Magnetization steps of spins 3/2 on a closed ladder of 6 rungs with crossed diagonals

All 12 sites have spin s = 3/2. H = Σ J Sᵢ·Sⱼ over 30 bonds:
J = 1 on the path 1–2–…–12, 1–6, 1–7, 1–8, 1–12, 2–7, 2–8, 2–9, 3–8, 3–9, 3–10, 4–9, 4–10, 4–11, 5–10, 5–11, 5–12, 6–11, 6–12, 7–12
Bound the lowest energy E(S) of each total spin. With M the total Sᶻ, which M are provably the ground state's in H − hM?

Bounds on E(S) are rounded outwards (lower ones down, upper ones up). Gaps, steps and percentages come from the printed numbers.

The polarized state has E(18) = 30×2.25 = 67.5. A magnon Σ uᵢS⁻ᵢ lowers this by ε if εuᵢ = Σⱼ J sⱼ(uᵢ − uⱼ). Here Σⱼ J sⱼ is 7.5 on every site, which leads to ε(ε − 3)²(ε − 9)⁸(ε − 12) = 0. The largest ε is 12. With each spin split into 2s spins 1/2, magnons are bosons whose hard cores and SᶻSᶻ repulsion (J > 0) only raise the energy, so E(18 − k) ≥ 67.5 − 12k, and ε is the saturation field. A mode with this ε has u = 1 on {1,3,5,7,9,11} and −1 on {2,4,6,8,10,12}.

For S = 1, split H − M into solvable pieces and their symmetry images, whose minima add up to a lower bound. S(A) sums the spins on the sites A, and a ⊗ b → c gives the sizes of two spins and of their sum. M′ is a piece's own M:
  0.25 S(1,2,7,8)² − 0.5M′ is least at spin 0: 0.25×0 − 0.5×0 = 0 [6 images]
  0.25 S(1,7)·S(2,6,8,12) is least at 3 ⊗ 6 → 3: 0.25×(−21) = −5.25 [6 images]
Bonds in several pieces get their full J: 0.5 + 2×0.25 = 1 on 1–2; 2×0.5 = 1 on 1–7 (and bonds equivalent by symmetry). The pieces' fields total 2×0.5 = 1 on every site. Subtract the squares' s(s+1) terms, 22.5. The sum is −6×5.25 − 22.5 = −54, so at M = S, E(S) ≥ −54 + S.

A moment bound minimizes ⟨H⟩ requiring only ⟨O†O⟩ ≥ 0 for spin polynomials O of a given degree (at degree 3, scalars and vectors on connected sites), and that S² acts as S(S+1) in the moments used. From degree 2 it also uses two facts about a sector's lowest state: ⟨[H, Sᵢ·Sⱼ×Sₖ]⟩ = 0, and ⟨[O, [H, O]]⟩ ≥ 0 for O = Σ c Sᵢ·Sⱼ. At S = 1 the sizes are 4 (<0.1 s), 46 (<0.1 s) and 207 (0.3 s) moments. Certified bounds on E(S), with the pieces retuned for each S:
S | multiplets | magnons ≥ | pieces ≥ | degree 1 ≥ | degree 2 ≥ | degree 3 ≥ | trial ≤
17 | 11 | 55.50 | 55.50 | 34.49 | 55.34 | 55.49 | 55.50
16 | 66 | 43.50 | 43.50 | 23.16 | 43.86 | 44.10 | 44.12
15 | 286 | 31.50 | 31.50 | 12.49 | 33.05 | 33.34 | 33.37
14 | 989 | 19.50 | 21.50 | 2.49 | 22.90 | 23.23 | 23.27
13 | 2871 | 7.50 | 11.50 | −6.84 | 13.43 | 13.77 | 13.82
12 | 7216 | −4.50 | 1.50 | −15.51 | 4.63 | 4.97 | 5.02
11 | 16,016 | −16.50 | −6.50 | −23.51 | −3.50 | −3.17 | −3.12
10 | 31,812 | −28.50 | −14.50 | −30.84 | −10.96 | −10.64 | −10.59
9 | 57,068 | −40.50 | −22.50 | −37.51 | −17.74 | −17.44 | −17.40
8 | 93,016 | −52.50 | −28.50 | −43.51 | −23.84 | −23.58 | −23.53
7 | 138,216 | −64.50 | −34.50 | −48.84 | −29.27 | −29.04 | −29.00
6 | 187,396 | −76.50 | −40.50 | −53.51 | −34.02 | −33.83 | −33.79
5 | 231,308 | −88.50 | −44.50 | −57.51 | −38.09 | −37.94 | −37.90
4 | 258,192 | −100.50 | −48.50 | −60.84 | −41.49 | −41.36 | −41.33
3 | 256,816 | −112.50 | −51.00 | −63.51 | −44.20 | −44.10 | −44.07
2 | 220,286 | −124.50 | −52.00 | −65.51 | −46.24 | −46.16 | −46.14
1 | 149,226 | −136.50 | −53.00 | −66.84 | −47.59 | −47.53 | −47.51
0 | 52,844 | −148.50 | −54.00 | −67.51 | −48.27 | −48.21 | −48.20

Relative to the spectrum's width, about 67.5 + 48.2 = 115.7, the worst gaps to the trial energies are 87% for magnons (at S = 0), 6.2% for pieces (at S = 4), 18% for degree 1 (at S = 17), 0.34% for degree 2 (at S = 12) and 0.043% for degree 3.

M = S is lowest wherever its trial energy − hS is below the lower bound − hS′ of every other spin S′. That proves these steps below saturation:
  M = 0 between h = 0 and −47.53 + 48.2 = 0.67
  M = 1 between h = −47.51 + 48.21 = 0.7 and −46.16 + 47.51 = 1.35
  M = 2 between h = −46.14 + 47.53 = 1.39 and −44.1 + 46.14 = 2.04
  M = 3 between h = −44.07 + 46.16 = 2.09 and −41.36 + 44.07 = 2.71
  M = 4 between h = −41.33 + 44.1 = 2.77 and −37.94 + 41.33 = 3.39
  M = 5 between h = −37.9 + 41.36 = 3.46 and −33.83 + 37.9 = 4.07
  M = 6 between h = −33.79 + 37.94 = 4.15 and −29.04 + 33.79 = 4.75
  M = 7 between h = −29 + 33.83 = 4.83 and −23.58 + 29 = 5.42
  M = 8 between h = −23.53 + 29.04 = 5.51 and −17.44 + 23.53 = 6.09
  M = 9 between h = −17.4 + 23.58 = 6.18 and −10.64 + 17.4 = 6.76
  M = 10 between h = −10.59 + 17.44 = 6.85 and −3.17 + 10.59 = 7.42
  M = 11 between h = −3.12 + 10.64 = 7.52 and 4.97 + 3.12 = 8.09
  M = 12 between h = 5.02 + 3.17 = 8.19 and 13.77 − 5.02 = 8.75
  M = 13 between h = 13.82 − 4.97 = 8.85 and 23.23 − 13.82 = 9.41
  M = 14 between h = 23.27 − 13.77 = 9.5 and 33.34 − 23.27 = 10.07
  M = 15 between h = 33.37 − 23.23 = 10.14 and 44.1 − 33.37 = 10.73
  M = 16 between h = 44.12 − 33.34 = 10.78 and 55.5 − 44.12 = 11.38
  M = 17 between h = 55.5 − 44.1 = 11.4 and 67.5 − 55.5 = 12
The widest of these, at M = 0, spans 5.6% of the saturation field.